Classical Heisenberg spins on the centred rectangular lattice, with J₁, J₃ and J₅

The infinite centred rectangular lattice consists of the integer points (x, y) with x + y even, with metric R² = x² + 2y². Each site has a classical unit vector S in three dimensions, and H = Σ J Sᵢ·Sⱼ, counting each pair once, with couplings labelled by symmetry class.

class | R² | example | pairs per site
1 | 3 | (0,0) to (1,1) | 2
3 | 8 | (0,0) to (0,2) | 1
5 | 12 | (0,0) to (2,2) | 2

Bound the ground-state energy per site, E₀, for (J₁, J₃, J₅) = (−4, 1, 1), (3, −1, 1), (−3, 1, 1) and (4, −2, 1).

Upper bounds given as decimals are rounded up. Gaps come from the printed bounds.

The Luttinger–Tisza method relaxes |S| = 1 on every site to ⟨|S|²⟩ = 1 on average. The energy is then a quadratic form in Fourier modes, so E₀ ≥ min λ(k), where λ is Λ = ½ Σ J e^(ik·r), summed over the separations r. Here k·r = ux + vy.
Λ = 2J₁ cos u cos v + J₃ cos 2v + 2J₅ cos 2u cos 2v

Symmetric points of the zone give:
k₁ = (0°, 0°): 2J₁ + J₃ + 2J₅
k₂ = (90°, 90°): 2J₅ − J₃
k₃ = (0°, 180°): J₃ + 2J₅ − 2J₁

For (−4, 1, 1), in terms of each class's mean C = ⟨Sᵢ·Sⱼ⟩, the energy per site is E = −8C₁ + C₃ + 2C₅ ≥ −11. A squared sum of the spins a, b, c, … of a cluster is never negative, and averaging it over the cluster's symmetry images constrains these means. Brackets give the classes of its pairs.
On the parallelogram a (0,0), b (2,0), c (−1,1), d (1,1) [ac, ad, bd in class 1; ab, cd in a further class 2, with R² = 4; bc in a further class 4, with R² = 11], ⟨|a − b − c + d|²⟩ = 4 − 2C₁ − 4C₂ + 2C₄, so 2 − C₁ − 2C₂ + C₄ ≥ 0. On the 6-site cluster a (0,0), b (2,0), c (−1,1), d (1,1), e (0,2), f (2,2) [ac, ad, bd, ce, de, df in 1; ab, cd, ef in 2; ae, bf in 3; bc, cf in 4; af, be in 5], ⟨|b + d + 2e − a − c − 2f|²⟩ = 12 − 2C₁ − 8C₃ + 8C₅ − 12C₂ + 2C₄, so 6 − C₁ − 4C₃ + 4C₅ − 6C₂ + C₄ ≥ 0. On a (0,0), b (2,0), c (−1,1), d (1,1), e (0,2), f (2,2) [ac, ad, bd, ce, de, df in 1; ab, cd, ef in 2; ae, bf in 3; bc, cf in 4; af, be in 5], ⟨|2a + b − c − 3d + 2e + f|²⟩ = 20 − 44C₁ + 10C₃ + 8C₅ + 14C₂ − 4C₄, so 10 − 22C₁ + 5C₃ + 4C₅ + 7C₂ − 2C₄ ≥ 0. Adding these three with weights 5, 3 and 4 cancels C₂ and C₄ and leaves 68 − 96C₁ + 8C₃ + 28C₅ ≥ 0, or L₁ = 17 − 24C₁ + 2C₃ + 7C₅ ≥ 0.
On a (0,0), b (2,0), c (−1,1), d (1,1), e (0,2), f (2,2) [ac, ad, bd, ce, de, df in 1; ab, cd, ef in 2; ae, bf in 3; bc, cf in 4; af, be in 5], ⟨|2a − 2b − c + d + 2e − 2f|²⟩ = 18 − 8C₁ + 16C₃ − 16C₅ − 18C₂ + 8C₄, so 9 − 4C₁ + 8C₃ − 8C₅ − 9C₂ + 4C₄ ≥ 0. On a (0,0), b (2,0), c (−1,1), d (1,1), e (0,2), f (2,2) [ac, ad, bd, ce, de, df in 1; ab, cd, ef in 2; ae, bf in 3; bc, cf in 4; af, be in 5], ⟨|2a + b − 2c − 2d + 2e + f|²⟩ = 18 − 40C₁ + 10C₃ + 8C₅ + 16C₂ − 8C₄, so 9 − 20C₁ + 5C₃ + 4C₅ + 8C₂ − 4C₄ ≥ 0. On a (0,0), b (2,0), c (−1,1), d (1,1), e (0,2), f (2,2) [ac, ad, bd, ce, de, df in 1; ab, cd, ef in 2; ae, bf in 3; bc, cf in 4; af, be in 5], ⟨|2a + b − c − 3d + 2e + f|²⟩ = 20 − 44C₁ + 10C₃ + 8C₅ + 14C₂ − 4C₄, so 10 − 22C₁ + 5C₃ + 4C₅ + 7C₂ − 2C₄ ≥ 0. Adding these three with weights 6, 5 and 2 cancels C₂ and C₄ and leaves L₂ = 119 − 168C₁ + 83C₃ − 20C₅ ≥ 0. So E + 17/3 = (62/207)L₁ + (1/207)L₂ ≥ 0.
In floating point, λ = −5, 1, 11 at the symmetric points. A numerical search suggests the line k = (0, q). Along it, with t = cos q, λ = 6t² − 8t − 3, which is least at t = 2/3, where it is −17/3. The least found is −17/3, at k = (0°, 48.2°).
Coplanar spins at azimuth k·r on the site at r, with k = (0°, 48.2°), all at polar angle 90° (as whenever none is given), have C = (0.66653, −0.11147, −0.11147) and E ≤ −5.6666. So −17/3 ≤ E₀ ≤ −5.6666. Relative to the size of the upper bound, the gaps were 94% (bonds) and 0.0012% (squares, at the level of rounding). The lower bound used only ⟨|S|²⟩ = 1, so it holds for every mode. The uniform mode has eigenvalue −5, so at magnetization M, E ≥ −17/3 + (2/3)M², and a field h ≥ 4/3, which adds −hM, saturates the spins.

For (3, −1, 1), E = 6C₁ − C₃ + 2C₅ ≥ −9.
On (0,0), (1,1), (2,2) [ab, bc in 1; ac in 5], L₃ = ⟨|2a + 3b + 2c|²⟩ = 17 + 24C₁ + 8C₅ ≥ 0. So E + 21/4 = (1/4)L₃ + (1 − C₃) ≥ 0.
Here λ = 7, 3, −5 at the symmetric points. A numerical search suggests the line k = (q, 180°). Along it, with t = cos q, λ = 4t² − 6t − 3, which is least at t = 3/4, where it is −21/4. The least found is −21/4, at k = (41.4°, 180°).
Coplanar spins with k = (41.4°, 180°) have C = (−0.75011107, 1, 0.12533323) and E ≤ −5.2499. So −21/4 ≤ E₀ ≤ −5.2499. The gaps were 71% (bonds) and 0.0019% (squares, at the level of rounding).

For (−3, 1, 1), E = −6C₁ + C₃ + 2C₅ ≥ −9.
On the sites of L₃, L₄ = ⟨|a − b + c|²⟩ = 3 − 4C₁ + 2C₅ ≥ 0.
On (0,0), (1,1), (0,2) [ab, bc in 1; ac in 3], L₅ = ⟨|a − b + c|²⟩ = 3 − 4C₁ + 2C₃ ≥ 0. So E + 9/2 = L₄ + (1/2)L₅ ≥ 0.
Here λ = −3, 1, 9 at the symmetric points. A numerical search suggests the line k = (0, q). Along it, with t = cos q, λ = 6t² − 6t − 3, which is least at t = 1/2, where it is −9/2. The least found is −9/2, at k = (0°, 60°).
Coplanar spins with k = (0°, 60°) have C = (1/2, −1/2, −1/2) and E = −9/2. So E₀ = −9/2. The gaps were 100% (bonds) and 0 (squares).

For (4, −2, 1), E = 8C₁ − 2C₃ + 2C₅ ≥ −12.
On the sites of L₃, ⟨|a + 2b + c|²⟩ = 6 + 8C₁ + 2C₅, so L₆ = 3 + 4C₁ + C₅ ≥ 0. So E + 8 = 2L₆ + 2(1 − C₃) ≥ 0.
Here λ = 8, 4, −8 at the symmetric points. The least found is −8, at k₃.
Collinear spins with k = (0°, 180°) have C = (−1, 1, 1) and E = −8. So E₀ = −8. The gaps were 50% (bonds) and 0 (squares).